One qubit and two modes with transverse coupling

With Pauli matrices X, Y, Z and untruncated oscillators a and b, in units of a's quantum,
H = Z + a†a + 0.5b†b + 0.6X(a + a†) + 0.6X(b + b†).
Bound the ground energy E from below, by sums of squares and by constraints on the ground state's moments.

Bounds are rounded outwards (lower ones down, upper ones up). Gaps and percentages come from the printed numbers, unless stated otherwise.

H is real and commutes with Z(−1)^(a†a + b†b). A Ritz state with up to 16 quanta gives E ≤ −1.4069312, which is S ≈ 0.407 below the uncoupled level at −1.000. Dropping the squares A†A with A = 0.6X + a and 0.5A†A with A = 1.2X + b leaves −1.08 + Z, so E ≥ −2.0800, a gap of 1.7 S.

Any other squares A†A may be dropped too, if what remains acts on the qubit alone. Letting A combine a, a†, b, b† and qubit operators of the same symmetry gives −1.5183, closing 83% of that gap. Further terms in A, the best pair first:
Zb and Zb†: −1.4537, 93% closed (in their place, the pair with Za would reach about −1.4793).
Za and Za†: −1.4445, 94% closed.

Pruned and rounded, such a certificate is H = R + Σ Qᵢⱼvᵢ†vⱼ, with Q positive semidefinite and given by its lower triangle:
v = (X, iY, a, a†, b, b†, Zb, Zb†),
Q = [0.731; −0.527, 0.634; 0.498, −0.122, 0.966; 0.102, −0.122, 0, 0.034; 0.137, −0.016, −0.025, −0.006, 0.198; 0.062, −0.078, 0.006, 0.025, −0.02, 0.021; −0.133, 0.299, 0.034, −0.035, 0.027, −0.015, 0.243; −0.071, 0.102, 0.035, −0.034, 0.015, −0.027, 0.02, 0.038].
Expanding reproduces H's terms with oscillators, for example:
Xa: 0.498 + 0.102 = 0.6
Xb: 0.137 + 0.062 + 0.299 + 0.102 = 0.6
a†a: 0.966 + 0.034 = 1
b†b: 0.198 + 0.021 + 0.243 + 0.038 = 0.5
iYa: 0.122 − 0.122 = 0
iYb: 0.133 − 0.071 + 0.016 − 0.078 = 0
ab: 0.006 − 0.006 = 0
b†a: −0.025 + 0.025 = 0
b²: −0.02 + 0.02 = 0
Zab: 0.035 − 0.035 = 0
What remains is R = −1.458, so E ≥ −1.458. This short version closes 92% of the first gap.

Allowing every A that is linear in the oscillators is the same as minimizing ⟨H⟩ over moments of degree 2 with all ⟨A†A⟩ ≥ 0, and gives −1.4445. An eigenstate also has ⟨[H, O]⟩ = 0, which that optimum violates. Of the most violated cases, these four gain most, with shares from unrounded bounds:
[H, Xb] = −0.6 − 0.5Xb + 2iYb has the mean 0.092. Imposed alone, it closes 21% of what is left.
[H, Xa] = −0.6 − Xa + 2iYa has the mean 0.054. Imposed alone, it closes 3.6% of what is left.
[H, iYb] = −0.6Z + 2Xb − 0.5iYb − 1.2(Zab + Za†b + Zb² + Zb†b) has the mean 0.095. Imposed alone, it closes 1.1% of what is left.
[H, iYa] = −0.6Z + 2Xa − iYa − 1.2(Za² + Za†a + Zab + Zb†a) has the mean 0.050. Imposed alone, it closes under 1% of what is left.
A ground state has ⟨O†[H, O]⟩ ≥ 0 as well, since O cannot lower its energy. The cases that limit the fourth moments are
O = a²: ⟨1.2Xa†²a + 2a†²a²⟩ ≤ 0.
O = ab: ⟨0.6(Xa†b†a + Xa†b†b) + 1.5a†b†ab⟩ ≤ 0.
O = b²: ⟨1.2Xb†²b + b†²b²⟩ ≤ 0.

In the table O runs over the products whose commutator fits the degree, and ⟨Oᵢ†[H, Oⱼ]⟩ is a positive matrix.
constraints | moments | lower bound | gap/S | time
degree 2: squares | 17 | −1.4445 | 0.092 | 10 ms
and [H, O] | 17 | −1.4120 | 0.012 | 10 ms
and O†[H, O] | 17 | −1.4120 | 0.012 | 30 ms
degree 4: squares alone | 75 | −1.4445 | 0.092 | 50 ms
and O†[H, O] for O = a², ab, b² | 75 | −1.4120 | 0.012 | 40 ms
and [H, O] | 75 | −1.40768 | 0.0018 | 40 ms
and O†[H, O] | 75 | −1.4069325 | 3.2e-6 | 0.1 s
Squares of degree 4 alone gain nothing, as their quartic terms cannot cancel. The solver's residuals are bounded with the ground state's ‖aᵏψ‖ ≤ 0.6ᵏ and ‖bᵏψ‖ ≤ 1.2ᵏ, which follow from taking those powers for O. Maximizing ⟨H⟩ under the last row's constraints gives E ≤ −1.4069229 with no trial state.

With ⟨H⟩ held below the Ritz bound, the sixth row encloses these moments of the equal mixture of ground states:
moment | first row's optimum (uncertified) | proved
⟨Z⟩ | −0.586 | [−0.64, −0.61]
⟨Xa⟩ | −0.440 | [−0.395, −0.387]
⟨Xb⟩ | −0.792 | [−0.69, −0.66]
⟨a²⟩ | 0.264 | [0.232, 0.237]
⟨a†a⟩ | 0.229 | [0.185, 0.193]
⟨b†b⟩ | 0.784 | [0.59, 0.64]